Handy–Bessis bounds for the potential −1/r + r + r² (three dimensions, ℓ = 0)

A particle in three dimensions has H = ½p² + V(r), with V = −1/r + r + r² and ħ = m = 1. Its angular momentum is ℓ = 0. Bound the lowest level of this sector, E₀.

Bounds, including derived ones, are rounded outwards (lower ones down, upper ones up). Widths come from the printed numbers.

The reduced radial function u obeys −0.5u″ + Uu = Eu, with U = V, and vanishes at the origin like r. The lowest state has no node, so μₜ = ∫rᵗ Gu dr, with G = r, are the moments of a positive measure. For a test function Gh, (H − E)Gh = GR with
  R = −0.5h″ − r⁻¹h′ + (r² + r − r⁻¹ − E)h.
At E = E₀, ∫GRu dr = 0. Taking h = rᵗ gives
  μₜ₊₂ + μₜ₊₁ − Eμₜ − μₜ₋₁ − 0.5t(t + 1)μₜ₋₂ = 0
With μ₀ = 1, in terms of E, μ₁ and μ₋₁,
  μ₂ = E − μ₁ + μ₋₁
  μ₃ = 1 − E + μ₁ + Eμ₁
  μ₄ = 2 + E + E² − 2Eμ₁ + Eμ₋₁
  μ₅ = −2 + E − 2E² + 5μ₁ + 3Eμ₁ + E²μ₁ + μ₋₁ − Eμ₋₁

Their Hankel matrix must be positive, also when weighted by r⁻¹. For instance,
  μ₂ − μ₁² = E − μ₁ + μ₋₁ − μ₁² ≥ 0
  μ₁μ₃ − μ₂² = −E² + μ₁ + Eμ₁ − 2Eμ₋₁ + Eμ₁² + 2μ₁μ₋₁ − μ₋₁² ≥ 0
Where that fails, some h has R > 0, which the integral above forbids at E₀. At E = 0.6,
  h = r² − 3r + 2.7
  h′ = 2r − 3
  h″ = 2
  R = r⁴ − 2r³ − 0.9r² + 3.5r − 1.62 + 0.3r⁻¹
R is positive for r > 0, with minimum 0.084 at r ≈ 1.39. As h > 0 too, the local energy E + R/h exceeds E, and E₀ > 0.6 (Barta).
At E = 2,
  h = r⁴ − 4r³ + 17r − 17.2
  h′ = 4r³ − 12r² + 17
  h″ = 12r² − 24r
  R = r⁶ − 3r⁵ − 6r⁴ + 24r³ − 6.2r² − 27.2r + 17.4 + 0.2r⁻¹
R is positive for r > 0, with minimum 0.19 at r ≈ 1.03. Here h changes sign at r ≈ 1.54. Kept only where h < 0, so that hR < 0, the test function is a trial state of energy below E, so E₀ < 2.
The table has the best bounds found as more moments are used, each with an exactly checked h. Diagonalization guides the search for E. The interval's width is relative to the first excitation energy in this sector, E₁ − E₀ ≈ 3.74.

moments up to | matrix size | E₀ | width | seconds
r² | 2 | none | — | 0.01
r⁴ | 3 | ≥ 0.7 | — | 0.03
r⁶ | 4 | [1.09, 1.82] | 0.20 | 0.03
r⁸ | 5 | [1.26, 1.351] | 0.024 | 0.04
r¹⁰ | 6 | [1.3280, 1.350] | 0.0059 | 0.04
r¹² | 7 | [1.3316, 1.3340] | 6.4×10⁻⁴ | 0.05
r¹⁴ | 8 | [1.33257, 1.332894] | 8.7×10⁻⁵ | 0.06
r¹⁶ | 9 | [1.332830, 1.332893] | 1.7×10⁻⁵ | 0.08
r²⁰ | 11 | [1.3328447, 1.33284561] | 2.4×10⁻⁷ | 0.1

With moments up to r⁸: without the matrix weighted by r⁻¹, only E₀ ≥ 0.96 is found. Any positive factor may multiply both the measure and the test function, which changes the recursion. With moments up to r⁸, and factors scaled to the diagonalized state's size:

factor | E₀ | width
exp(−r) | [1.3278, 1.371] | 0.012
exp(−2r) | [1.313, 1.3362] | 0.0062
exp(−5r) | [1.309, 1.343] | 0.0091
exp(−0.5r²) | [1.3320, 1.3341] | 5.6×10⁻⁴
exp(−r²) | ≤ 1.3346 | —
exp(−3r²) | ≤ 1.52 | —

With the factor exp(−0.5r²),
  R = −0.5h″ + (r − r⁻¹)h′ + (0.5r² + r + 1.5 − r⁻¹ − E)h
  0.5μₜ₊₂ + μₜ₊₁ + [0.5(2t + 3) − E]μₜ − μₜ₋₁ − 0.5t(t + 1)μₜ₋₂ = 0
At E = 1.328,
  h = r⁴ − 16r³ + 96r² − 252.3r + 252.1
  h′ = 4r³ − 48r² + 192r − 252.3
  h″ = 12r² − 96r + 192
  R = 0.5r⁶ − 7r⁵ + 36.172r⁴ − 81.902r³ + 88.262r² − 43.5956r + 7.6612 + 0.2r⁻¹
R is positive for r > 0, with minimum 0.085 at r ≈ 0.580. Also h > 0, so E₀ > 1.328.
At E = 1.338,
  h = r⁴ + 3000r³ − 22000r² + 60400r − 60960
  h′ = 4r³ + 9000r² − 44000r + 60400
  h″ = 12r² + 18000r − 44000
  R = 0.5r⁶ + 1501r⁵ − 7995.838r⁴ + 17685r³ − 20654r² + 13224.8r − 4275.52 + 560r⁻¹
R is positive for r > 0, with minimum 34 at r ≈ 1.26. Here h changes sign at r ≈ 2.58, so E₀ < 1.338.

moments up to | E₀ with this factor | width | seconds
r² | none | — | 0.01
r⁴ | [0.99, 2.1] | 0.30 | 0.02
r⁶ | [1.3292, 1.3362] | 0.0019 | 0.03
r⁸ | [1.3320, 1.3341] | 5.6×10⁻⁴ | 0.04
r¹⁰ | [1.332812, 1.33298] | 4.5×10⁻⁵ | 0.04
r¹² | [1.3328433, 1.332851] | 2.1×10⁻⁶ | 0.05
r¹⁴ | [1.33284534, 1.33284595] | 1.6×10⁻⁷ | 0.06

Together, these bounds put E₀ in [1.33284534, 1.33284561]. E₀ is concave in the coefficient of r² in V, with slope ⟨r²⟩. The same method gives E₀ ≥ 1.2065 at 0.8 and E₀ ≥ 1.4521936 at 1.2. The chords to E₀ ≤ 1.33284561 at 1 put ⟨r²⟩ in [0.596, 0.632], and diagonalization gives 0.613.

Perturbation theory about the Coulomb potential −2/r, whose lowest state is r exp(−2r), multiplies that state by 1 + h₁ + h₂ + …, with
  h₁ = (6r − 3r² − r³)/6
  h₂ = (5355r² − 4110r³ + 510r⁴ + 1104r⁵ + 160r⁶)/11520
Its partial sums, of the terms as rounded, compare with the best bounds on E₀ as follows.

order | energy term | sum | (sum − nearer bound)/(E₁ − E₀)
0 and 1 | 1.5 | 1.500 | 0.045
2 | −101/256 ≈ −0.395 | 1.105 | −0.061
3 | 4725/4096 ≈ 1.154 | 2.259 | 0.25
4 | ≈ −6.773 | −4.514 | −1.6
5 | ≈ 56.017 | 51.503 | 13

Let E* be the lowest level for ℓ = 1. With test functions r² exp(−0.5r²) h,
  R = −0.5h″ + (r − 2r⁻¹)h′ + (0.5r² + r + 2.5 − r⁻¹ − E)h
  0.5μₜ₊₂ + μₜ₊₁ + [0.5(2t + 5) − E]μₜ − μₜ₋₁ − 0.5t(t + 3)μₜ₋₂ = 0
  μ₂ = −5 + 2E − 2μ₁ + 2μ₋₁
  μ₃ = 12 − 4E − 3μ₁ + 2Eμ₁
  μ₄ = 31 − 20E + 4E² + 26μ₁ − 8Eμ₁ − 18μ₋₁ + 4Eμ₋₁
At E = 3.67,
  h = r² − 5.2r + 7.4
  h′ = 2r − 5.2
  h″ = 2
  R = 0.5r⁴ − 1.6r³ − 0.67r² + 7.284r − 8.458 + 3r⁻¹
R is positive for r > 0, with minimum 0.049 at r ≈ 0.919. Also h > 0, so E* > 3.67.
At E = 3.75,
  h = r⁴ − 5.6r³ + 6r² + 20r − 40.65
  h′ = 4r³ − 16.8r² + 12r + 20
  h″ = 12r² − 33.6r + 12
  R = 0.5r⁶ − 1.8r⁵ + 0.15r⁴ + 5.2r³ − 4.225r² − 1.25r + 0.8125 + 0.65r⁻¹
R is positive for r > 0, with minimum 0.035 at r ≈ 1.03. Here h changes sign at r ≈ 2.70, so E* < 3.75.
Moments up to r¹⁴ put E* in [3.73198515, 3.73198530], and E* − E₀ in [2.39913954, 2.39913996].